Quantum Max Cut on a graph with 7 vertices and 12 edges

On 7 qubits, hᵢⱼ = (1 − SWAPᵢⱼ)/2 projects on a singlet. Bound the top eigenvalue λ of Σ hᵢⱼ over the 12 edges 1–2, 1–4, 2–3, 2–4, 2–5, 2–7, 3–4, 4–5, 4–6, 5–6, 5–7, 6–7.

Bounds are rounded outwards (lower ones down, upper ones up). Percentages come from the printed bounds, and the share of λ that the matching achieves is rounded down.

Any state's score bounds λ from below. A maximum cut, {1,3,5,7} | {2,4,6}, misses 2–4, 4–6, 5–7, and scores 9/2 as a product state. Singlets on the matching 1–2, 4–6, 5–7 leave 1/4 on the other edges, and score 3 + 9/4 = 5.25.

From above, a star of d edges has Σh ≤ (d+1)/2, so the positive parts of 2⟨h⟩ − 1 form a fractional matching. Its dual, yᵢ + yⱼ ≥ 1 with y = 1 on {2,4} and 1/2 on {5,6,7} (0 elsewhere), gives λ ≤ (12 + 3.5)/2 = 7.75.

Squares of Hermitian operators are nonnegative, and expand by h² = h and {hᵢⱼ, hᵢₖ} = (hᵢⱼ + hᵢₖ − hⱼₖ)/2. Images are under the 4 symmetries generated by (2 4)(6 7) and (1 3).
  (5 − 2(h₁₂ + h₂₃ + h₂₅ + h₂₇) − h₂₄)² = 25 − 9(h₁₂ + h₂₃ + h₂₅ + h₂₇) − 5h₂₄ − 2(h₁₃ + h₁₅ + h₁₇ + h₃₅ + h₃₇ + h₅₇) − (h₁₄ + h₃₄ + h₄₅ + h₄₇), weight 11, 2 images
  (9 − 4(h₁₂ + h₂₃) − 2h₂₄ − 3(h₂₅ + h₂₇))² = 81 − 32(h₁₂ + h₂₃) − 18h₂₄ − 25.5(h₂₅ + h₂₇) − 8h₁₃ − 4(h₁₄ + h₃₄) − 6(h₁₅ + h₁₇ + h₃₅ + h₃₇) − 3(h₄₅ + h₄₇) − 4.5h₅₇, weight 1, 2 images
  (4 − 2(h₂₇ + h₅₇) − 3h₆₇)² = 16 − 7(h₂₇ + h₅₇) − 9h₆₇ − 2h₂₅ − 3(h₂₆ + h₅₆), weight 3, 2 images
  (3 − 2(h₅₆ + h₅₇ + h₆₇))² = 9 − 6(h₅₆ + h₅₇ + h₆₇), weight 15
The weighted sum is ≥ 0, with constant 2×11×25 + 2×81 + 2×3×16 + 15×9 = 943. Dropping non-edges, each coefficient of −h should reach 146:
  1–2, 1–4, 2–3, 3–4: 11×9 + 11×1 + 32 + 4 = 146
  2–4: 2×11×5 + 2×18 = 146
  2–5, 4–5: 11×9 + 11×1 + 25.5 + 3 + 3×2 = 144.5, short by 1.5 each
  2–7, 4–6: 11×9 + 25.5 + 3×7 = 145.5, short by 0.5 each
  5–6, 5–7: 11×2 + 4.5 + 3×3 + 3×7 + 15×6 = 146.5
  6–7: 2×3×9 + 15×6 = 144, short by 2
Since h ≤ 1, λ ≤ (943 + 6)/146 = 6.5.

Diagonalization certifies 6.14431 ≤ λ ≤ 6.14432. Measured from the lower end, the stars are 26% off and these squares 5.8%. At level k of a hierarchy, a semidefinite program finds the best sum of squares of degree-k polynomials in Paulis or swaps:
  Pauli level 1 (10 moments): λ ≤ 8.0516, 31% off
  swap level 1 (47 moments): λ ≤ 6.1795, 0.57% off
  Pauli level 2 (47 moments): λ ≤ 6.1513, 0.11% off
  swap level 2 (81 moments, 0.4 s): λ ≤ 6.14432, <0.001% off

Uncertified ⟨h⟩ at swap level 1 (in brackets, the top eigenstate), for one edge of each symmetry class: 0.61 (0.63) on 1–2, 0.14 (0.08) on 2–4, 0.60 (0.64) on 2–5, 0.45 (0.38) on 2–7, 0.32 (0.29) on 5–6, 0.86 (0.92) on 6–7.

Total spin 7/2 scores 0. For each lower total spin S, the top eigenvalue, and its bound from swap level 1 with ⟨hS²⟩ = S(S+1)⟨h⟩ imposed:
  S = 5/2, irrep [6,1], dimension 7 − 1 = 6: x/2 ≈ 3.207, where x² − 10x + 23 = 0; bound 3.208
  S = 3/2, irrep [5,2], dimension 21 − 7 = 14: 5.300; bound 5.317
  S = 1/2, irrep [4,3], dimension 35 − 21 = 14: x/2 ≈ 6.144, where x⁴ − 36x³ + 475x² − 2718x + 5672 = 0; bound 6.167
Only S = 1/2 has a bound reaching λ.

By the printed squares alone, the matching achieves 5.25/6.5 ≥ 80.7% of λ.